Two qubits with XX coupling, and two modes with bond and anisotropic coupling

With Pauli matrices X, Y, Z and untruncated oscillators a and b, in units of a's quantum,
H = 0.5Z₁ + Z₂ + 0.25X₁X₂ + a†a + b†b + 0.4X₁X₂(a + a†) + [(0.4X₂ + 0.2iY₂)b† + h.c.].
Bound the ground energy E from below, by sums of squares and by constraints on the ground state's moments.

Bounds are rounded outwards (lower ones down, upper ones up). Gaps and percentages come from the printed numbers, unless stated otherwise.

H is real and commutes with Z₁Z₂(−1)^(b†b). A Ritz state with up to 6 quanta gives E ≤ −1.68363237, which is S ≈ 0.163 below the uncoupled level at −1.521. Dropping the squares A†A with A = 0.4X₁X₂ + a and A†A with A = 0.4X₂ + 0.2iY₂ + b leaves −0.36 + 0.5Z₁ + 1.16Z₂ + 0.25X₁X₂, so E ≥ −2.0388, a gap of 2.2 S.

Any other squares A†A may be dropped too, if what remains acts on the qubits alone. Letting A combine a, a†, b, b† and qubit operators of the same symmetry gives −1.6932, closing 97% of that gap. Further terms in A, the best pair first, with the runners-up in brackets:
Z₂b and Z₂b†: −1.6860, 99% closed (in their place, the pair with Z₁Z₂b would reach about −1.6863 and that with iY₁Z₂b −1.6912).
X₁a and X₁a†: −1.6847, 99.7% closed (in their place, the pair with X₁Z₂a would reach about −1.6847 and that with iY₁a −1.6851).

Pruned and rounded, such a certificate is H = R + Σ Qᵢⱼvᵢ†vⱼ, with Q positive semidefinite and given by its lower triangle:
v = (X₁, X₂, iY₂, Z₁X₂, iZ₁Y₂, b, b†, X₁a, X₁a†, Z₂b),
Q = [0.027; 0.125, 0.988; −0.066, −0.438, 0.226; 0.065, 0.315, −0.149, 0.22; 0, 0.149, −0.065, −0.062, 0.128; −0.027, 0.164, 0.084, −0.034, 0.079, 0.918; 0.027, 0.236, −0.116, 0.034, 0.079, 0, 0.08; −0.028, 0.255, −0.074, 0.074, 0.001, −0.029, 0.026, 0.968; 0.028, 0.145, −0.074, 0.074, −0.001, −0.026, 0.029, 0, 0.032; 0, 0, 0, 0, 0, 0, 0, 0, 0, 0.002].
Expanding reproduces H's terms with oscillators, for example:
X₂b: 0.164 + 0.236 = 0.4
iY₂b: −0.084 − 0.116 = −0.2
X₁X₂a: 0.255 + 0.145 = 0.4
a†a: 0.968 + 0.032 = 1
b†b: 0.918 + 0.08 + 0.002 = 1
a: −0.028 + 0.028 = 0
X₁b: −0.027 + 0.027 = 0
iX₁Y₂a: 0.074 − 0.074 = 0
iY₁X₂a: 0.074 − 0.074 = 0
Y₁Y₂a: 0.001 − 0.001 = 0
What remains is R = −1.701, so E ≥ −1.701. This short version closes 95% of the first gap.

Allowing every A that is linear in the oscillators is the same as minimizing ⟨H⟩ over moments of degree 2 with all ⟨A†A⟩ ≥ 0, and gives −1.683679. An eigenstate also has ⟨[H, O]⟩ = 0, which that optimum violates. Of the most violated cases, these four gain most, with shares from unrounded bounds:
[H, X₁b] = −0.4X₁X₂ − 0.2iX₁Y₂ − X₁b + iY₁b has the mean 8.4e-4. Imposed alone, it closes under 1% of what is left.
[H, iY₁b] = −0.4iY₁X₂ + 0.2Y₁Y₂ + X₁b − iY₁b − 0.5Z₁X₂b − 0.8(Z₁X₂ab + Z₁X₂a†b) has the mean −9.4e-4. Imposed alone, it closes under 1% of what is left.
[H, X₁Z₂b] = −0.2X₁X₂ − 0.4iX₁Y₂ − 0.5iY₂b − X₁Z₂b + iY₁Z₂b − 0.8i(Y₂ab + Y₂a†b) + 0.4(X₁X₂b² − X₁X₂b†b) − 0.8i(X₁Y₂b² + X₁Y₂b†b) has the mean 9.4e-4. Imposed alone, it closes under 1% of what is left.
[H, Z₁X₂b] = −0.4Z₁ + 0.2Z₁Z₂ − 0.5iY₁b − Z₁X₂b + 2iZ₁Y₂b − 0.8i(Y₁ab + Y₁a†b) − 0.4(Z₁Z₂b² − Z₁Z₂b†b) has the mean −8.6e-4. Imposed alone, it closes under 1% of what is left.
A ground state has ⟨O†[H, O]⟩ ≥ 0 as well, since O cannot lower its energy. The cases that limit the fourth moments are
O = a²: ⟨0.8X₁X₂a†²a + 2a†²a²⟩ ≤ 0.
O = ab: ⟨0.4X₂a†b†a + 0.2iY₂a†b†a + 0.4X₁X₂a†b†b + 2a†b†ab⟩ ≤ 0.
O = b²: ⟨0.8X₂b†²b + 0.4iY₂b†²b + 2b†²b²⟩ ≤ 0.

In the table O runs over the products whose commutator fits the degree, and ⟨Oᵢ†[H, Oⱼ]⟩ is a positive matrix.
constraints | moments | lower bound | gap/S | time
degree 2: squares | 65 | −1.683679 | 2.9e-4 | 20 ms
and [H, O] | 65 | −1.683656 | 1.4e-4 | 20 ms
and O†[H, O] | 65 | −1.683656 | 1.4e-4 | 50 ms
degree 4: squares alone | 291 | −1.683679 | 2.9e-4 | 0.2 s
and O†[H, O] for O = a², ab, b² | 291 | −1.68363247 | 6.1e-7 | 0.2 s
and [H, O] | 291 | −1.68363244 | 4.3e-7 | 0.3 s
and O†[H, O] | 291 | −1.68363239 | 1.2e-7 | 0.7 s
Squares of degree 4 alone gain nothing, as their quartic terms cannot cancel. The solver's residuals are bounded with the ground state's ‖aᵏψ‖ ≤ 0.4ᵏ and ‖bᵏψ‖ ≤ 0.6ᵏ, which follow from taking those powers for O. Maximizing ⟨H⟩ under the last row's constraints gives E ≤ −1.6836323 with no trial state.

With ⟨H⟩ held below the Ritz bound, the sixth row encloses these moments of the equal mixture of ground states:
moment | first row's optimum (uncertified) | proved
⟨Z₁⟩ | −0.959 | [−0.9590, −0.9589]
⟨Z₂⟩ | −0.889 | [−0.8894, −0.8893]
⟨X₁X₂⟩ | −0.195 | [−0.1953, −0.1952]
⟨X₂b⟩ | −0.204 | [−0.2033, −0.2032]
⟨iY₂b⟩ | 0.173 | [0.1733, 0.1734]
⟨X₁X₂a⟩ | −0.118 | [−0.1177, −0.1176]
⟨a²⟩ | 0.047 | [0.0470, 0.0471]
⟨a†a⟩ | 0.018 | [0.0181, 0.0182]
⟨b†b⟩ | 0.042 | [0.0419, 0.0420]